Frustrating spins 1/2 on an 11-site fragment of the triangular lattice

All 11 sites have spin s = 1/2. H = Σ J Sᵢ·Sⱼ over 18 bonds:
J = 1 on 1–4, 1–5, 2–6, 2–7, 3–7, 4–9, 5–6, 5–9, 6–10, 7–8, 7–10, 7–11
J = x on 2–3, 3–8, 4–5, 6–7, 8–11, 10–11
As x rises from 0, bound the first point x* at which the ground state's total spin changes.

Bounds are rounded outwards (lower ones down, upper ones up), and the intercepts and slopes of the states' lines are rounded up. Percentages come from the printed bounds.

Write H = A + xB. For x ≤ 0, Lieb–Mattis applies to the sublattices {1,6,7,9} and {2,3,4,5,8,10,11}, of spins 4×1/2 = 2 and 7×1/2 = 7/2, so S = 3/2. Let E be the lowest energy with S = 3/2, and F that of the other 5 sectors. Certified diagonalization (<0.1 s) gives, at x = 0:
S | multiplets | energy ≥ | slope ⟨B⟩ ≤
1/2 | 132 | −4.294 | −0.272
3/2 | 165 | −4.761 | 1.339
5/2 | 110 | −3.957 | 1.301
7/2 | 44 | −2.419 | 1.162
9/2 | 10 | −0.082 | 1.257
The one sector left out has energy ≥ 2.999.

Split B into solvable pieces, with S(…) summing spins:
  S₃·S(2,8) ≥ −(1/2)×(1 + 1) = −1; likewise S₁₁·S(8,10)
  S₄·S₅ ≥ −(1/2)×(1/2 + 1) = −0.75
  S₆·S₇ ≥ −(1/2)×(1/2 + 1) = −0.75
So B ≥ −2×1 − 0.75 − 0.75 = −3.5. By Weyl, F ≥ −4.294 − 3.5x while E's state at x = 0 gives E ≤ −4.76 + 1.339x, so x* ≥ 0.466/4.839 ≥ 0.0963.

E and F are concave, so they lie above their chords and below their states' lines ⟨A⟩ + x⟨B⟩. The spin holds while one of E's lines is under F's chords, and has changed once one of F's lines is under E's chords. A coarse scan first finds the spin changed at x = 0.5, so start there.
x = 0.5: E ≥ −4.14 with line −4.668 + 1.06x, and F ≥ −4.523 (S = 1/2) with line −4.213 − 0.617x.
  −4.76 + 1.339x minus F's chord is −0.466 at 0 and 0.4325 at 0.5, so x* ≥ 0.5×0.466/0.8985 ≥ 0.259.
  −4.213 − 0.617x minus E's chord is 0.548 at 0 and −0.3815 at 0.5, so x* ≤ 0.5×0.548/0.9295 ≤ 0.295.
x = 0.28: E ≥ −4.397 with line −4.746 + 1.248x, and F ≥ −4.404 (S = 1/2) with line −4.27 − 0.475x.
  −4.746 + 1.248x minus F's chord is −0.452 at 0 and 0.00744 at 0.28, so x* ≥ 0.28×0.452/0.45944 ≥ 0.2754.
  −4.27 − 0.475x minus E's chord is 0.491 at 0 and −0.006 at 0.28, so x* ≤ 0.28×0.491/0.497 ≤ 0.2767.
x = 0.276: E ≥ −4.402 with line −4.7467 + 1.2495x, and F ≥ −4.4014 (S = 1/2) with line −4.2707 − 0.4731x.
  [0, 0.276] is safe: at worst, at 0.276, −4.4018 < −4.4014.
  −4.7467 + 1.2495x minus F's chord is −0.000438 at 0.276 and 0.00716 at 0.28, so x* ≥ 0.276 + 0.004×0.000438/0.007598 ≥ 0.2762.
  −4.2707 − 0.4731x minus E's chord is 0.0007244 at 0.276 and −0.006168 at 0.28, so x* ≤ 0.276 + 0.004×0.0007244/0.0068924 ≤ 0.2765.

So 0.2762 ≤ x* ≤ 0.2765. The width is 0.11% of the lower end, and Weyl's bound reached 35% of that end. To first order in x, S = 1/2 would cross at (−4.294 + 4.761)/(1.339 + 0.272) ≈ 0.290. Classical spins start to cant near 0.272. Further diagonalization finds a ground state with S = 1/2 at x = 0.277, 0.5, 1, 1.5, 2, 3, 5 and 10.